Lower bounds from smaller clusters, for charges (+6, −2, −1, −3) of masses (2, 2, 1, 1)

Four point charges move in continuous three-dimensional space, with H = Σ pᵢ²/2mᵢ + Σᵢ<ⱼ qᵢqⱼ/rᵢⱼ and ħ = 1. Particles 1 to 4 have charges +6, −2, −1, −3 and masses 2, 2, 1, 1. E is the bottom of the spectrum, at zero total momentum. Labels such as 12 name groups of particles. Bound E by splitting H.

Bounds are rounded outwards (lower ones down, upper ones up). Gaps, and percentages of them, come from the printed numbers.

If H is split into pieces, E is at least the sum of their ground energies. An attraction −g/r with kinetic energy νk²/2, where the momentum k is conjugate to the separation, has the ground energy −g²/(2ν). An isolated pair has ν = 1/mᵢ + 1/mⱼ:
attracting pairs | g | ν | energy alone
12 | 12 | 1 | −72
13 | 6 | 1.5 | −12
14 | 18 | 1.5 | −108

Drop the repulsions (23, 24, 34) and divide each particle's kinetic energy equally among its attractions. Rounded down, the pairs get ν₁₂ = 2/3; ν₁₃ = ν₁₄ = 7/6, so E ≥ −½[144/(2/3) + 36/(7/6) + 324/(7/6)] ≥ −262.29. Better, particle 1 gives 0.6 to 12 and 0.4 to 14. Then ν₁₂ = 0.8; ν₁₃ = 1; ν₁₄ = 1.2, and E ≥ −½[144/0.8 + 36/1 + 324/1.2] = −243.00.

At zero total momentum p₁ can be eliminated, and any combination Σcₙpₙ with cⱼ − cᵢ = 1 (and c₁ = 0) is conjugate to the separation of i and j. A semidefinite program picks
k₁₂ = p₂ + 0.382p₃ + 0.217p₄, ν₁₂ = 0.935
k₁₃ = 0.052p₂ + p₃ + 0.038p₄, ν₁₃ = 1.265
k₁₄ = 0.202p₂ + 0.258p₃ + p₄, ν₁₄ = 1.452
To three decimals, Σνk² is 0.998p₂² + 1.498p₃² + 1.498p₄² + 0.997p₂·p₃ + 0.997p₂·p₄ + p₃·p₄, and twice the kinetic energy is p₂² + 1.5p₃² + 1.5p₄² + p₂·p₃ + p₂·p₄ + p₃·p₄. Unrounded, the latter minus the former is positive semidefinite. So E ≥ −½[144/0.935 + 36/1.265 + 324/1.452] ≥ −202.81.

A triple can also keep part of a repulsion. Each takes a positive part of the kinetic form, which fixes its three ν (rounded here, with their shares of the isolated values; the rest of each is spent in triples that lack that pair). Its energy is at least inf (hφ)/φ for its Hamiltonian h and any φ > 0 (Barta). Here log φ is a polynomial of 255 terms in compactified distances, and Bernstein expansions verify the infimum. With optimized shares:
123: potential −0.96/r₁₂ − 2.46/r₁₃ + 2/r₂₃, with ν₁₂ = 0.09083 (9.1%), ν₁₃ = 0.56621 (38%), ν₂₃ = 0.44163 (29%). Its pair 13 alone would have −5.344, and the triple is above −5.392.
124: potential −11.04/r₁₂ − 16.56/r₁₄ + 6/r₂₄, with ν₁₂ = 0.9078 (91%), ν₁₄ = 1.3722 (91%), ν₂₄ = 1.3223 (88%). Its pair 14 alone would have −99.92, and the triple is above −128.034.
134: potential −3.54/r₁₃ − 1.44/r₁₄ + 3/r₃₄, with ν₁₃ = 0.7438 (50%), ν₁₄ = 0.1271 (8.5%), ν₃₄ = 0.6729 (34%). Its pair 13 alone would have −8.424, and the triple is above −8.493.
So E ≥ −5.392 − 128.034 − 8.493 ≥ −141.92.

From above, 200 correlated Gaussians give E ≤ −141.26, in ball arithmetic. Relative to that energy:
pieces | E ≥ | gap | seconds
pairs, equal shares | −262.29 | 86% | –
pairs, tuned shares | −243.00 | 72% | –
pairs, mixed momenta | −202.81 | 44% | 0.03
triples | −141.92 | 0.47% | 61
Thus −141.92 ≤ E ≤ −141.26, from the row for triples. Triples close 99% of the gap that pairs leave.

The rest is uncertified. The triples' own trial energies add up to −141.47, so up to about 68% of their gap comes from bounding them, and the rest from the splitting. With the repulsions dropped, the best triples would give about −201. In the Gaussian state the repulsion is 1.88 (23), 39.1 (24) and 2.81 (34), or 71% of the pairs' gap of 61.55. Each triple's mean in that state exceeds its bound. The last column is the loss, relative to |E|, of the best splitting without that triple and its copies.
triple | mean | excess, over all copies | loss without it
123 | −5.230 | 0.162 | 2.6%
124 | −127.721 | 0.313 | 33%
134 | −8.310 | 0.183 | 4.7%

The relaxations' optimal ⟨1/r⟩, beside the Gaussian state's:
pairs | coupling | pairs' optimum | triples' optimum | Gaussians
12 | −12 | 12.8 | 10 | 10.2
13 | −6 | 4.74 | 1.3 | 0.954
14 | −18 | 12.4 | 11 | 11.0
23 | +2 | dropped | 1.1 | 0.938
24 | +6 | dropped | 6.5 | 6.52
34 | +3 | dropped | 1.2 | 0.936